Envelope bounds from Coulomb and oscillator tangents

(a) A particle in three dimensions has H = −∇² + V with V = √(r² + 1)/2 − 1/(r + 1) (ħ²/2m = 1). E(n, ℓ) is the level with n radial nodes and angular momentum ℓ. Enclose E(0, 0), E(1, 0) and E(1, 5).
(b) As in (a), with V = √(r² + 1)/2 − 8/(r + 1).

Bounds are rounded outwards (lower ones down, upper ones up). Percentage gaps come from the rounded numbers as printed.

(a) Here V′ = 1/(r + 1)² + r/(2√(r² + 1)), and
  (r²V′)′ = 2r/(r + 1)³ + r²(2r² + 3)/(2(r² + 1)^(3/2)) ≥ 0
  (V′/r)′ = −(3r + 1)/(r²(r + 1)³) − r/(2(r² + 1)^(3/2)) ≤ 0
So V is convex in −1/r and concave in r². It lies above each tangent A − Z/r, with levels A − Z²/(2n + 2ℓ + 2)², and below each tangent B + ω²r², with levels B + ω(4n + 2ℓ + 3).

E(0, 0). The best Coulomb contact solves r³V′ = 2, near r = 1.51. At r = 3/2, Z = r²V′ = 9/25 + 27√13/104 and A = V + rV′ = 11√13/26 − 4/25, so E ≥ 11√13/26 − 4/25 − (9/50 + 27√13/208)² > 0.94. For the oscillator r³V′ = 9/2 near 2.01. At r = 2, ω² = V′/(2r) = 1/36 + √5/20 and B = V − rV′/2 = 3√5/10 − 4/9, so E ≤ 3√5/10 − 4/9 + 3√(1/36 + √5/20) < 1.35.

E(1, 0). The best Coulomb contact solves r³V′ = 8, near r = 2.45. At r = 5/2, Z = r²V′ = 25/49 + 125√29/232 and A = V + rV′ = 27√29/58 − 4/49, so E ≥ 27√29/58 − 4/49 − (25/196 + 125√29/928)² > 1.69. For the oscillator r³V′ = 49/2 near 3.59. At r = 4, ω² = V′/(2r) = 1/200 + √17/68 and B = V − rV′/2 = 9√17/34 − 7/25, so E ≤ 9√17/34 − 7/25 + 7√(1/200 + √17/68) < 2.61.

E(1, 5). The best Coulomb contact solves r³V′ = 98, near r = 5.75. At r = 6, Z = r²V′ = 36/49 + 108√37/37 and A = V + rV′ = 73√37/74 − 1/49, so E ≥ 73√37/74 − 1/49 − (18/343 + 54√37/259)² > 4.23. For the oscillator r³V′ = 289/2 near 6.56. At r = 7, ω² = V′/(2r) = 1/896 + √2/40 and B = V − rV′/2 = 51√2/40 − 23/128, so E ≤ 51√2/40 − 23/128 + 17√(1/896 + √2/40) < 4.88.

The bounds, and their gap as a share of the state's kinetic energy, are
level | lower | upper | numerical (uncertified) | kinetic energy (uncertified) | gap
E(0, 0) | 0.94 | 1.35 | 1.242 | 0.528 | 78%
E(1, 0) | 1.69 | 2.61 | 2.400 | 0.892 | 103%
E(1, 5) | 4.23 | 4.88 | 4.707 | 1.63 | 40%

(b) Here V′ = 8/(r + 1)² + r/(2√(r² + 1)), and
  (r²V′)′ = 16r/(r + 1)³ + r²(2r² + 3)/(2(r² + 1)^(3/2)) ≥ 0
  (V′/r)′ = −8(3r + 1)/(r²(r + 1)³) − r/(2(r² + 1)^(3/2)) ≤ 0
So V is convex in −1/r and concave in r².

E(0, 0). The best Coulomb contact solves r³V′ = 2, near r = 0.930. At r = 1, Z = r²V′ = 2 + √2/4 and A = V + rV′ = 3√2/4 − 2, so E ≥ 3√2/4 − 2 − (1 + √2/8)² > −2.33. For the oscillator r³V′ = 9/2 near 1.34. At r = 3/2, ω² = V′/(2r) = 32/75 + √13/26 and B = V − rV′/2 = 17√13/104 − 104/25, so E ≤ 17√13/104 − 104/25 + 3√(32/75 + √13/26) < −1.31.

E(1, 0). The best Coulomb contact solves r³V′ = 8, near r = 1.75. At r = 5/3, Z = r²V′ = 25/8 + 125√34/612 and A = V + rV′ = 59√34/204 − 9/8, so E ≥ 59√34/204 − 9/8 − (25/32 + 125√34/2448)² > −0.61. For the oscillator r³V′ = 49/2 near 2.91. At r = 3, ω² = V′/(2r) = 1/12 + √10/40 and B = V − rV′/2 = 11√10/40 − 11/4, so E ≤ 11√10/40 − 11/4 + 7√(1/12 + √10/40) < 0.95.

E(1, 5). The best Coulomb contact solves r³V′ = 98, near r = 5.19. At r = 5, Z = r²V′ = 50/9 + 125√26/52 and A = V + rV′ = 51√26/52 − 2/9, so E ≥ 51√26/52 − 2/9 − (25/63 + 125√26/728)² > 3.15. For the oscillator r³V′ = 289/2 near 6.04. At r = 6, ω² = V′/(2r) = 2/147 + √37/148 and B = V − rV′/2 = 19√37/74 − 80/49, so E ≤ 19√37/74 − 80/49 + 17√(2/147 + √37/148) < 3.91.

The bounds, and their gap as a share of the state's kinetic energy, are
level | lower | upper | numerical (uncertified) | kinetic energy (uncertified) | gap
E(0, 0) | −2.33 | −1.31 | −1.758 | 1.19 | 86%
E(1, 0) | −0.61 | 0.95 | 0.347 | 1.40 | 111%
E(1, 5) | 3.15 | 3.91 | 3.627 | 1.96 | 39%